Classical spins with Dzyaloshinskii–Moriya and pseudo-dipolar terms on the triangular lattice, with J₁, D₁ and P₂

The infinite triangular lattice consists of the integer points (x, y), with metric R² = x² + xy + y². Each site has a classical unit vector S in three dimensions, and each pair of class 1 has the energy J₁ S·S′ + D₁ n·(S×S′) and each pair of class 2 has the energy P₂(n·S)(n·S′). For the separation (x, y) from S to S′, n is the shortest integer vector along (x + y, −x, −y).

class | R² | example | pairs per site
1 | 1 | (0,0) to (1,0) | 3
2 | 3 | (0,0) to (1,1) | 3

Bound the ground-state energy per site, E₀, for (J₁, D₁, P₂) = (2, −5, −1), (−1, 4, −2), (1, −5, 1) and (−3, 6, −1).

Decimal bounds are rounded outwards (lower ones down, upper ones up). Gaps come from the printed bounds.

The Luttinger–Tisza method relaxes |S| = 1 on every site to ⟨|S|²⟩ = 1 on average. The energy is then a quadratic form in Fourier modes, so E₀ ≥ min λ(k), where λ is the lowest eigenvalue of Λ = ½ Σ M e^(ik·r), summed over the separations r, with M the matrix of a bond S·MS′. Here k·r = ux + vy. The nonzero upper entries are
Λ(x,x) = J₁(cos u + cos(u−v) + cos v) + P₂(cos(2u−v) + 4cos(u+v) + cos(u−2v))
Λ(x,y) = D₁(i sin(u−v) − i sin v) − P₂(2cos(2u−v) + 2cos(u+v) − cos(u−2v))
Λ(x,z) = D₁(i sin u + i sin(u−v)) + P₂(cos(2u−v) − 2cos(u+v) − 2cos(u−2v))
Λ(y,y) = J₁(cos u + cos(u−v) + cos v) + P₂(4cos(2u−v) + cos(u+v) + cos(u−2v))
Λ(y,z) = D₁(i sin u + i sin v) − P₂(2cos(2u−v) − cos(u+v) + 2cos(u−2v))
Λ(z,z) = J₁(cos u + cos(u−v) + cos v) + P₂(cos(2u−v) + cos(u+v) + 4cos(u−2v))

Symmetric points of the zone, with some exact eigenvalues, are:
k₁ = (0°, 0°): 3J₁, 3J₁ + 9P₂ (×2)
k₂ = (180°, 0°): −J₁ − 9P₂, −J₁, 3P₂ − J₁
k₃ = (−120°, 120°): −3J₁/2, (18P₂ − 3J₁)/2 (×2)

For (2, −5, −1), the largest singular value of M is √54 in class 1 and 6 in class 2, so term by term E₀ ≥ −3·√54 − 3·6 ≥ −40.05.
In floating point, λ = −3, −5, −12 at the symmetric points. The least found is −13.1957, at k = (144.8°, 72.4°). A grid of N steps along each reciprocal period misses at most B(2π/N)²/8, where B sums bounds on Λ's second derivatives in those phases. With B = 108, the grids N = 8, 64, 8192 (refined only where needed, in interval arithmetic) have the least λ = −12.6811, −13.1946, −13.1957, and so prove E₀ ≥ −21.1, −13.33, −13.1958, in 0.1 s. The eigenvector there is elliptical, with axis ratio 0.85.
Coplanar spins, optimized in the 5-site cell with periods (1,1), (−2,3) (directions not listed), have energies per site, coupling by coupling, of (−0.39078, −10.73418, −2.04876) and E ≤ −13.1737. So −13.1958 ≤ E₀ ≤ −13.1737. Relative to the size of the upper bound, the gaps were 204% (terms) and 0.17% (Luttinger–Tisza).

For (−1, 4, −2), the largest singular value of M is √33 in class 1 and 12 in class 2, so term by term E₀ ≥ −3·√33 − 3·12 ≥ −53.24.
Here λ = −21, −5, −33/2 at the symmetric points. The least found is −21, at k₁. With B = 180, the grids N = 8, 64, 8192 each have the least λ = −21, and so prove E₀ ≥ −34.9, −21.22, −21.0001.
Parallel spins along (0,1,−1) have energies (−3, 0, −18) and E = −21. So −21.0001 ≤ E₀ ≤ −21. The gaps were 154% (terms) and 0.00048% (Luttinger–Tisza, all from the grid and rounding).

For (1, −5, 1), the largest singular value of M is √51 in class 1 and 6 in class 2, so term by term E₀ ≥ −3·√51 − 3·6 ≥ −39.43.
Here λ = 3, −10, −3/2 at the symmetric points. The least found is −13.1012, at k = (122.2°, 0°). With B = 104, the grids N = 8, 64, 8192 have the least λ = −12.8225, −13.0970, −13.1012, and so prove E₀ ≥ −20.9, −13.23, −13.1013. The eigenvector there is elliptical, with axis ratio 0.80.
Nearly coplanar spins with periods (1,0), (−1,3), pointing along [−813,1764,475] at (0,0); [1764,−813,475] at (0,1); [−1,−1,−1] at (0,2), have energies (0.0104, −10.5044, −2.4914) and E ≤ −12.9854. So −13.1013 ≤ E₀ ≤ −12.9854. The gaps were 204% (terms) and 0.89% (Luttinger–Tisza).

For (−3, 6, −1), the largest singular value of M is 9 in class 1 and 6 in class 2, so term by term E₀ ≥ −3·9 − 3·6 = −45.
Here λ = −18, 0, −9/2 at the symmetric points. The least found is −21.6990, at k = (32.3°, −32.3°). With B = 116, the grids N = 8, 64, 8192 have the least λ = −21.2932, −21.6864, −21.6990, and so prove E₀ ≥ −30.3, −21.83, −21.6991. The eigenvector there is elliptical, with axis ratio 0.79.
Coplanar spins, optimized in the 11-site cell with periods (1,1), (−5,6) (directions not listed), have energies (−6.2460, −12.1570, −3.1767) and E ≤ −21.5797. So −21.6991 ≤ E₀ ≤ −21.5797. The gaps were 109% (terms) and 0.55% (Luttinger–Tisza).